Consistent marginals for the spin-½ Heisenberg dimerized J₁–J₂ chain

Each cell n ∈ ℤ has spins aₙ and bₙ of length ½ (ħ = 1), and

H = Σₙ [aₙ·bₙ + 2 bₙ·aₙ₊₁ − aₙ·aₙ₊₁ − bₙ·bₙ₊₁].

Bound the ground-state energy per cell, e, by requiring a cluster's density matrix to look translation invariant.

Gaps and percentages come from the printed, rounded numbers.

On the consecutive sites a₁, b₁, a₂, b₂, a₃, b₃ (written a₁…b₃), sharing each term equally among its copies gives

K = (1/3) (a₁·b₁ + a₂·b₂ + a₃·b₃) + b₁·a₂ + b₂·a₃ − (1/2) (a₁·a₂ + a₂·a₃ + b₁·b₂ + b₂·b₃),

whose translates add up to H. The sectors of K begin at −1.93255 for total spin 0 (5 multiplets), −1.822 for 1 (9), −0.943 for 2 (5) and 0.25 for 3 (1). So e ≥ −1.9326 (bounds are verified and rounded outwards). Averaged over translations, the true state has the same reduced density matrix (marginal) on a₁…b₂ and a₂…b₃, and minimizing ⟨K⟩ under that condition raises the bound to −1.9157. To see what matters, each row below requires one more operator to have the same mean on all its copies in the cluster. Each was picked for its gain and simplicity, from up to 13 tried at that step.

operator | copies' means in the previous optimal density matrix | e ≥ | part of the full gain so far
aₙ·bₙ | −0.37, −0.29, −0.37 | −1.9157 | 100%

The multipliers of these conditions add terms that cancel between translates. Rounded, they give the certificate

K′ = 0.15 a₁·b₁ + 0.7 a₂·b₂ + 0.15 a₃·b₃ + b₁·a₂ + b₂·a₃ − 0.5 a₁·a₂ − 0.5 a₂·a₃ − 0.5 b₁·b₂ − 0.5 b₂·b₃.

The sectors of K′ begin at −1.9157 for total spin 0, −1.833 for 1, −1.075 for 2 and 0.25 for 3. So e ≥ −1.9157.

On a₁…a₄, equal shares give −1.9037, and equal marginals on a₁…a₃ and a₂…a₄ give −1.8729.

operator | copies' means in the previous optimal density matrix | e ≥ | part of the full gain so far
bₙ·aₙ₊₁ | −0.56, −0.59, −0.66 | −1.8823 | 69%
aₙ·bₙ | −0.327, −0.249, −0.319 | −1.8732 | 99%

Rounded, the multipliers of these conditions give

K″ = 0.2 a₁·b₁ + 0.6 a₂·b₂ + 0.2 a₃·b₃ + 0.8 b₁·a₂ + 1.1 b₂·a₃ + 0.1 b₃·a₄ − 0.3 a₁·a₂ − 0.4 a₂·a₃ − 0.3 a₃·a₄ − 0.5 b₁·b₂ − 0.5 b₂·b₃.

The sectors of K″ begin at −1.8742 for total spin ½, −1.705 for 3/2, −0.991 for 5/2 and 0.25 for 7/2. So e ≥ −1.8742. The last row's −1.8732 uses the multipliers before rounding, and the full −1.8729 uses all the conditions, in separate certificates.

Matrix-product states of bond dimension χ give e ≤ −1.717 (χ = 2), −1.835 (χ = 4), −1.8429 (χ = 8) and −1.8430 (χ = 16 to 32). The best product state found has −1.2500, so the correlation energy is about 0.5930. The table's three lower bounds impose no condition, equal means for the terms of H, and equal marginals. The gap from the third to −1.8430 is given relative to the correlation energy.

best cluster tried of each length | states | no condition | terms of H | marginals | gap | time
a₁…b₂ | 16 | −2.053 | −2.053 | −2.053 | 35% | 0.5 s
a₁…a₃ | 32 | −1.935 | −1.9157 | −1.9157 | 12% | 0.05 s
a₁…b₃ | 64 | −1.9326 | −1.9157 | −1.9157 | 12% | 0.07 s
a₁…a₄ | 128 | −1.9037 | −1.8729 | −1.8729 | 5.0% | 0.1 s
a₁…b₄ | 256 | −1.892 | −1.8729 | −1.8729 | 5.0% | 0.1 s
a₁…a₅ | 512 | −1.889 | −1.857 | −1.857 | 2.4% | 0.2 s
a₁…b₅ | 1024 | −1.874 | −1.857 | −1.857 | 2.4% | 0.5 s
a₁…a₆ | 2048 | −1.880 | −1.8497 | −1.8495 | 1.1% | 6 s

Hence −1.8495 ≤ e ≤ −1.8430. The lower bound comes from the marginals on a₁…a₆, by a separate certificate that is not printed. On a₁…a₆, operators outside H close 3% of the gap left at −1.8497.

uncertified mean | optimum on 6 spins | on 11 | trial state
aₙ·bₙ | −0.319 | −0.264 | −0.250
bₙ·aₙ₊₁ | −0.589 | −0.610 | −0.620
aₙ·aₙ₊₁ | 0.209 | 0.183 | 0.177
bₙ·bₙ₊₁ | 0.209 | 0.183 | 0.177

The optimum has entropy under 0.01 bits on a₁…b₃ but 1.67 on a₁…b₂, a drop that no translation-invariant state can have. On a₁…a₆ the drop is 0.43 bits.

With coefficient g on O = aₙ·aₙ₊₁ + bₙ·bₙ₊₁, equal marginals within a₁…a₅ and freshly optimized trial states with χ ≤ 16 give:

g | e ≥ | e ≤ | product state | gap | ⟨O⟩ at the optimum | in the trial state
−0.25 | −1.6123 | −1.6103 | −0.8750 | 0.27% | 0.262 | 0.254
−0.5 | −1.6840 | −1.6793 | −1.0000 | 0.69% | 0.310 | 0.296
−1 | −1.857 | −1.8430 | −1.2500 | 2.4% | 0.375 | 0.353
−1.5 | −2.055 | −2.029 | −1.500 | 4.9% | 0.413 | 0.389
−2 | −2.267 | −2.230 | −1.750 | 7.7% | 0.436 | 0.413